Extended Bose–Hubbard model on the cross-linked ladder at filling 1

Each site of the infinite cross-linked ladder (two legs, with both diagonals in every square) holds any number of bosons, n = b†b. A site has 2 leg bonds, 1 rung bond and 2 diagonal bonds.
H = −Σ_leg K_ij − 2 Σ_rung K_ij − 3 Σ_diagonal K_ij + (2/3) Σ_leg n_i n_j + (4/3) Σ_rung n_i n_j + 2 Σ_diagonal n_i n_j + Σ u_i, with K_ij = b_i†b_j + h.c. and u = 10n(n − 1).
Bound e, the lowest energy per site at mean density ⟨n⟩ = 1.

Bounds and percentage ranges are rounded outwards (lower ends down, upper ends up). Gaps and other percentages come from the printed numbers.

Anderson's bound writes H as a sum of overlapping cluster Hamiltonians h, each at least its lowest level. A chemical potential handles the density: replacing u by v = u − 2.3n shifts e by −2.3. Each h conserves N = Σ n, so small N can be diagonalized (levels at or near the minimum are rounded down, to certified floors). For the tail of large N, h is bounded by a sum of one-site floors, since ±K_ij ≤ n_i + n_j, and n_i n_j ≥ 0.
A leg bond has h = −K₁₂ + (2/3)n₁n₂ + 0.1(v₁ + v₂). On |1, 1⟩, |2, 0⟩ (symmetrized) it is [31/150, −2; −2, 1.54]. For N = 0…3 the lowest levels are 0, −1.23, −1.2349, 0.071. For whole n the floor is n² − 2.23n ≥ n − 2.46 on each end, so h ≥ N − 4.92, which is at least −0.92 from N = 4 on.
A rung bond has 2 times the h of a leg bond.
A diagonal bond has 3 times the h of a leg bond.
So e ≥ 2.3 − 1.2349 + 1/2 × (−2.4698) − 3.7047 ≥ −3.875.

For the star of bonds around a site, let h be 0.61u − 6.04n at the centre, plus the mean of 0.06u − 0.42n − K + (2/3)n n_centre over its 2 leg neighbours, plus 0.08u − 0.69n − K + (2/3)n n_centre for its rung neighbour, plus the mean of 0.25u − 2.27n − 3K + 2n n_centre over its 2 diagonal neighbours. For N = 0…8 the lowest levels are 0, −7.034, −9.016, −10.121, −10.681, −10.9154, −10.914, −10.67, −10.19, and none is below −9.484 from there to N = 18. For whole n the floor is 6.1n² − 17.14n ≥ 2n − 13.88 on the centre, 0.3n² − 1.01n ≥ 2n − 7.55 on each of 2 tips, 0.8n² − 2.49n ≥ 2n − 6.27 on one tip and 1.25n² − 3.885n ≥ 2n − 6.77 on each of 2 tips, so h ≥ 2N − 48.79, which is at least −10.79 from N = 19 on. The stars add up to H with u replaced by u − 9.42n, so e ≥ 9.42 − 10.9154 ≥ −1.496.

Trial states bound e from above. The best Gutzwiller product of one-site states that was found has probabilities P(0), P(1), … ≈ 0.197, 0.618, 0.174, 0.011, <0.001, … with |⟨b⟩| = 0.89. From its unrounded amplitudes, on-site energy 4.1827, neighbours' interaction 3.3333 and hopping −7.9617 give e ≤ −0.445. Products of clusters of 2 sites, holding 1/2 of the diagonal bonds, give −0.597. Matrix-product states of bond dimension 2, 4, 8 and 12 give −0.858, −1.022, −1.059 and −1.066.

In the table, a cluster's bonds first have equal weights within a class, each with its share of its ends. Then each u, n, K_ij and n_i n_j gets its own weight. The chemical potential is optimized for every entry. Sectors up to the listed N (lower for a row's smaller clusters) are certified one by one, on symmetric states, which hold the lowest level by Perron–Frobenius. A star's rim is the bonds among its tips. 'With all neighbours' adds every adjacent site, and all bonds among them. A 4-clique is four mutually bonded sites, and also counts as two triangles on one bond. An asterisk means that the tail's floor is reached, so a higher N could do better. Gaps from the reweighted bounds to −1.066 are relative to T = 8.20, the size of the hopping energy in the matrix-product state.
clusters | sites | N ≤ | states in the largest sector | e ≥ (equal) | e ≥ (reweighted) | gap | seconds
bonds | 2, 2, 2 | 24 | 13 | −3.875 | −3.875 | 34% | 0.4
triangles | 3 | 10 | 66 | −2.618 | −2.534* | 18% | 0.6
4-cliques | 4 | 8 | 45 | −2.104 | −2.104 | 13% | 0.1
two triangles on one bond | 4, 4, 4 | 10 | 161 | −2.081 | −1.982 | 11% | 2
stars | 6 | 18 | 10516 | −1.549 | −1.494 | 5.2% | 5
stars with their rims | 6 | 18 | 8536 | −1.555 | −1.479 | 5.0% | 4
triangles with all neighbours | 8 | 19 | 164450 | −1.393* | −1.320* | 3.1% | 92
bonds with all neighbours | 8, 6 | 19 | 164450 | −1.460* | −1.320* | 3.1% | 91

For the triangles with all neighbours, leaving the weights of n, of u or of the bonds unoptimized gives −1.361, −1.356 or −1.386. With all weights free, also making equivalent sites agree on every P(n) up to n = 4 gives −1.305. Thus −1.305 ≤ e ≤ −1.066, and the Gutzwiller bound is too high by 7.5% to 11% of T.

With the hopping scaled by s, using reweighted two triangles on one bond:
s | e ≥ | Gutzwiller e ≤ | its largest |⟨b⟩|
1/4 | 3.011 | 3.334 | 0
1/2 | 1.871 | 2.920 | 0.67
3/4 | 0.095 | 1.434 | 0.83
5/4 | −4.200 | −2.509 | 0.92
3/2 | −6.495 | −4.679 | 0.94
2 | −11.213 | −9.203 | 0.96
As e is concave in s, the true hopping energy at s = 1 is at least (−11.213 + 1.066)/1 = −10.147 and at most (−1.066 − 1.871)/0.5 = −5.874.